Ground-state bootstrap of a chain of double wells

On the whole of ℝ⁴, with ħ = 1, H = ½(p_x² + p_y² + p_z² + p_w²) + V and
  V = −(x² + y² + z² + w²) + (x⁴ + y⁴ + z⁴ + w⁴) + 0.5[(x − y)⁴ + (y − z)⁴ + (z − w)⁴].
Bound the ground energy E₀ on both sides.

Bounds, including derived ones, are rounded outwards (lower ones down, upper ones up). Widths and growth factors come from the printed numbers, and keep two significant digits.

Expanded, V = 1.5x⁴ − 2x³y + 3x²y² − 2xy³ + 2y⁴ − 2y³z + 3y²z² − 2yz³ + 2z⁴ − 2z³w + 3z²w² − 2zw³ + 1.5w⁴ − x² − y² − z² − w². The ground state is invariant under (x, y, z, w) → (−x, −y, −z, −w) and (x, y, z, w) → (w, z, y, x). The partial derivatives of V are
  V_x = 6x³ − 6x²y + 6xy² − 2y³ − 2x
  V_y = −2x³ + 6x²y − 6xy² + 8y³ − 6y²z + 6yz² − 2z³ − 2y
  V_z = −2y³ + 6y²z − 6yz² + 8z³ − 6z²w + 6zw² − 2w³ − 2z
  V_w = −2z³ + 6z²w − 6zw² + 6w³ − 2w
Stationarity, ⟨[H, O]⟩ = 0, gives
  O = xp_x: ⟨p_x²⟩ = 6⟨x⁴⟩ − 6⟨x³y⟩ + 6⟨x²y²⟩ − 2⟨xy³⟩ − 2⟨x²⟩
  O = yp_y: ⟨p_y²⟩ = −2⟨x³y⟩ + 6⟨x²y²⟩ − 6⟨xy³⟩ + 8⟨y⁴⟩ − 6⟨y³z⟩ + 6⟨y²z²⟩ − 2⟨yz³⟩ − 2⟨y²⟩
  O = xp_y − yp_x: −2⟨x⁴⟩ + 2⟨xy³⟩ − 6⟨xy²z⟩ + 6⟨xyz²⟩ − 2⟨xz³⟩ + 2⟨y⁴⟩ = 0
  O = xp_z − zp_x: −6⟨x³z⟩ + 6⟨x²yz⟩ − 2⟨xy³⟩ − 6⟨xyz²⟩ + 8⟨xz³⟩ − 6⟨xz²w⟩ + 6⟨xzw²⟩ − 2⟨xw³⟩ + 2⟨y³z⟩ = 0
  O = yp_w − wp_y: 2⟨x³w⟩ − 6⟨x²yw⟩ + 6⟨xy²w⟩ − 8⟨y³w⟩ + 6⟨y²zw⟩ − 2⟨yz³⟩ − 6⟨yzw²⟩ + 6⟨yw³⟩ + 2⟨z³w⟩ = 0
  O = zp_w − wp_z: 2⟨y³w⟩ − 6⟨y²zw⟩ + 6⟨yz²w⟩ − 2⟨z⁴⟩ − 2⟨z³w⟩ + 2⟨w⁴⟩ = 0
So E₀ = ⟨ε⟩, with ε = 4.5x⁴ − 6x³y + 9x²y² − 6xy³ + 6y⁴ − 6y³z + 9y²z² − 6yz³ + 6z⁴ − 6z³w + 9z²w² − 6zw³ + 4.5w⁴ − 2x² − 2y² − 2z² − 2w².

Every state has ⟨O†O⟩ ≥ 0, and the ground state also has ⟨O†[H, O]⟩ ≥ 0, as O cannot lower its energy. For O = ∂_x + W, with a polynomial W, these are ⟨P⟩ ≥ 0 and ⟨N⟩ ≥ 0, where
  P = xV_x + W² − W_x, N = ½V_xx − 2WV_x + 0.5|∇W|², and likewise in the other variables.

From below:
  O = ∂_x + 1.2x − 0.5y − 0.1z: P₁ = 6x⁴ − 6x³y + 6x²y² − 2xy³ − 0.56x² − 1.2xy − 0.24xz + 0.25y² + 0.1yz + 0.01z² − 1.2
  O = ∂_y − 0.5x + 1.7y − 0.4z − 0.1w: P₂ = −2x³y + 6x²y² − 6xy³ + 8y⁴ − 6y³z + 6y²z² − 2yz³ + 0.25x² − 1.7xy + 0.4xz + 0.1xw + 0.89y² − 1.36yz − 0.34yw + 0.16z² + 0.08zw + 0.01w² − 1.7
  O = ∂_z − 0.1x − 0.4y + 1.7z − 0.5w: P₃ = −2y³z + 6y²z² − 6yz³ + 8z⁴ − 6z³w + 6z²w² − 2zw³ + 0.01x² + 0.08xy − 0.34xz + 0.1xw + 0.16y² − 1.36yz + 0.4yw + 0.89z² − 1.7zw + 0.25w² − 1.7
  O = ∂_w − 0.1y − 0.5z + 1.2w: P₄ = −2z³w + 6z²w² − 6zw³ + 6w⁴ + 0.01y² + 0.1yz − 0.24yw + 0.25z² − 1.2zw − 0.56w² − 1.2
  ε − 0.5P₁ − 0.5P₂ − 0.5P₃ − 0.5P₄ = 1.5x⁴ − 2x³y + 3x²y² − 2xy³ + 2y⁴ − 2y³z + 3y²z² − 2yz³ + 2z⁴ − 2z³w + 3z²w² − 2zw³ + 1.5w⁴ − 1.85x² + 1.41xy + 0.09xz − 0.1xw − 2.655y² + 1.26yz + 0.09yw − 2.655z² + 1.41zw − 1.85w² + 2.9
This is 1.3 plus a sum of squares, whose exact Gram matrix has size 11.
Hence E₀ ≥ 1.3.

From above:
  O = ∂_x + 3x − 0.2y − 0.1z − 0.1w: N₅ = −36x⁴ + 38.4x³y + 1.2x³z + 1.2x³w − 38.4x²y² − 1.2x²yz − 1.2x²yw + 14.4xy³ + 1.2xy²z + 1.2xy²w − 0.8y⁴ − 0.4y³z − 0.4y³w + 21x² − 6.8xy − 0.4xz − 0.4xw + 3y² + 3.53
  O = ∂_y − 0.2x + 3.3y − 0.2z − 0.1w: N₆ = −0.8x⁴ + 15.6x³y − 0.8x³z − 0.4x³w − 42x²y² + 2.4x²yz + 1.2x²yw + 42.8xy³ − 4.8xy²z − 1.2xy²w + 2.4xyz² − 0.8xz³ − 52.8y⁴ + 42.8y³z + 1.6y³w − 42y²z² − 1.2y²zw + 15.6yz³ + 1.2yz²w − 0.8z⁴ − 0.4z³w + 3x² − 6.8xy + 25.2y² − 6.8yz − 0.4yw + 3z² + 4.49
  O = ∂_z − 0.1x − 0.2y + 3.3z − 0.2w: N₇ = −0.4xy³ + 1.2xy²z − 1.2xyz² + 1.6xz³ − 1.2xz²w + 1.2xzw² − 0.4xw³ − 0.8y⁴ + 15.6y³z − 0.8y³w − 42y²z² + 2.4y²zw + 42.8yz³ − 4.8yz²w + 2.4yzw² − 0.8yw³ − 52.8z⁴ + 42.8z³w − 42z²w² + 15.6zw³ − 0.8w⁴ − 0.4xz + 3y² − 6.8yz + 25.2z² − 6.8zw + 3w² + 4.49
  O = ∂_w − 0.1x − 0.1y − 0.2z + 3w: N₈ = −0.4xz³ + 1.2xz²w − 1.2xzw² + 1.2xw³ − 0.4yz³ + 1.2yz²w − 1.2yzw² + 1.2yw³ − 0.8z⁴ + 14.4z³w − 38.4z²w² + 38.4zw³ − 36w⁴ − 0.4xw − 0.4yw + 3z² − 6.8zw + 21w² + 3.53
  −ε − 0.15N₅ − 0.14N₆ − 0.14N₇ − 0.15N₈ = 1.012x⁴ − 1.944x³y − 0.068x³z − 0.124x³w + 2.64x²y² − 0.156x²yz + 0.012x²yw − 2.096xy³ + 0.324xy²z − 0.012xy²w − 0.168xyz² − 0.052xz³ − 0.012xz²w + 0.012xzw² − 0.124xw³ + 1.624y⁴ − 2.116y³z − 0.052y³w + 2.76y²z² − 0.168y²zw − 2.116yz³ + 0.324yz²w − 0.156yzw² − 0.068yw³ + 1.624z⁴ − 2.096z³w + 2.64z²w² − 1.944zw³ + 1.012w⁴ − 1.57x² + 1.972xy + 0.116xz + 0.12xw − 2.398y² + 1.904yz + 0.116yw − 2.398z² + 1.972zw − 1.57w² − 2.3162
This is −4.13 plus a sum of squares, whose exact Gram matrix has size 11.
Hence E₀ ≤ 4.13.

Give weight 1 to x, y, z and w and weight 2 to each momentum. Both conditions, for all O up to a total weight, and stationarity, for products of two such O, form a semidefinite program in the moments. Its least and greatest ⟨H⟩ bound E₀, and its duals are checked exactly. The width between the bounds is relative to the zero-point energy, E₀ − min V ≈ 3.45.

constraints | free moments | lower | upper | width | seconds
⟨V⟩ with position moments only | 25 | −1.0001 | none | — | 0.04
weight 2, without ⟨O†[H, O]⟩ ≥ 0 | 23 | 1.35 | none | — | 0.06
weight 2 (19 operators) | 23 | 1.35 | 3.76 | 0.70 | 0.1
weight 3 (55 operators) | 79 | 2.433 | 2.65 | 0.063 | 0.9
weight 4 (140 operators) | 209 | 2.44853 | 2.4527 | 0.0012 | 19

Trial states give E₀ ≤ 2.75 (Hartree product) and E₀ ≤ 2.44869 (15 oscillator states a variable). The bootstrap's upper bound passes the first at weight 3.

With constraints left out at weight 3, each bound's distance from the opposite end of the best interval, [2.44853, 2.44869], grows by the factor in brackets:

restriction | lower | upper
momenta appear in no product | 2.412 (×2.3) | 3.64 (×5.9)
no O above weight 2 mixes three variables | 2.432 (×1.1) | 2.65 (×1.0)
⟨O†O⟩ only without momenta | −0.01 (×160) | 3.66 (×6.0)
⟨O†[H, O]⟩ ≥ 0 only to weight 2, stationarity kept | 1.35 (×70) | 3.76 (×6.5)
no O of weight 3 acts on x or w | 1.79 (×42) | 3.24 (×3.9)

The same constraints bound other means. The further columns are uncertified.

mean of | certified at weight 3 | a loose optimum at weight 2, without ⟨O†[H, O]⟩ ≥ 0 | Hartree product state
x² | [0.291, 0.339] | 0.4747 | 0.27
y² | [0.257, 0.297] | 0.37 | 0.21
xy | [0.073, 0.118] | 0.16 | 0 within 10⁻⁴
yw | [0.016, 0.068] | 0.067 | 0 within 10⁻⁴
x⁴ | [0.253, 0.290] | 0.2331 | 0.19
p_x² | [0.908, 0.996] | 0.62 | 0.96

The loose optimum has ⟨x⁴⟩/⟨x²⟩² = 1.03, while the true ratio is in [2.2, 3.5]. O = x + 0.95y + 0.95z + w − 0.1x³ − 0.11x²y − 0.02x²z − 0.02yw² − 0.11zw² − 0.1w³ has zero mean, ⟨O[H, O]⟩ ≤ 1.6606 and ⟨O²⟩ ≥ 1.3696, so E₁ − E₀ ≤ 1.213 (diagonalization gives 1.027). The harmonic approximation min V + ½Σω, with min V ≈ −1 and ω ≈ 2.00, 2.00, 2.00, 2.00, gives 3, which is provably too high.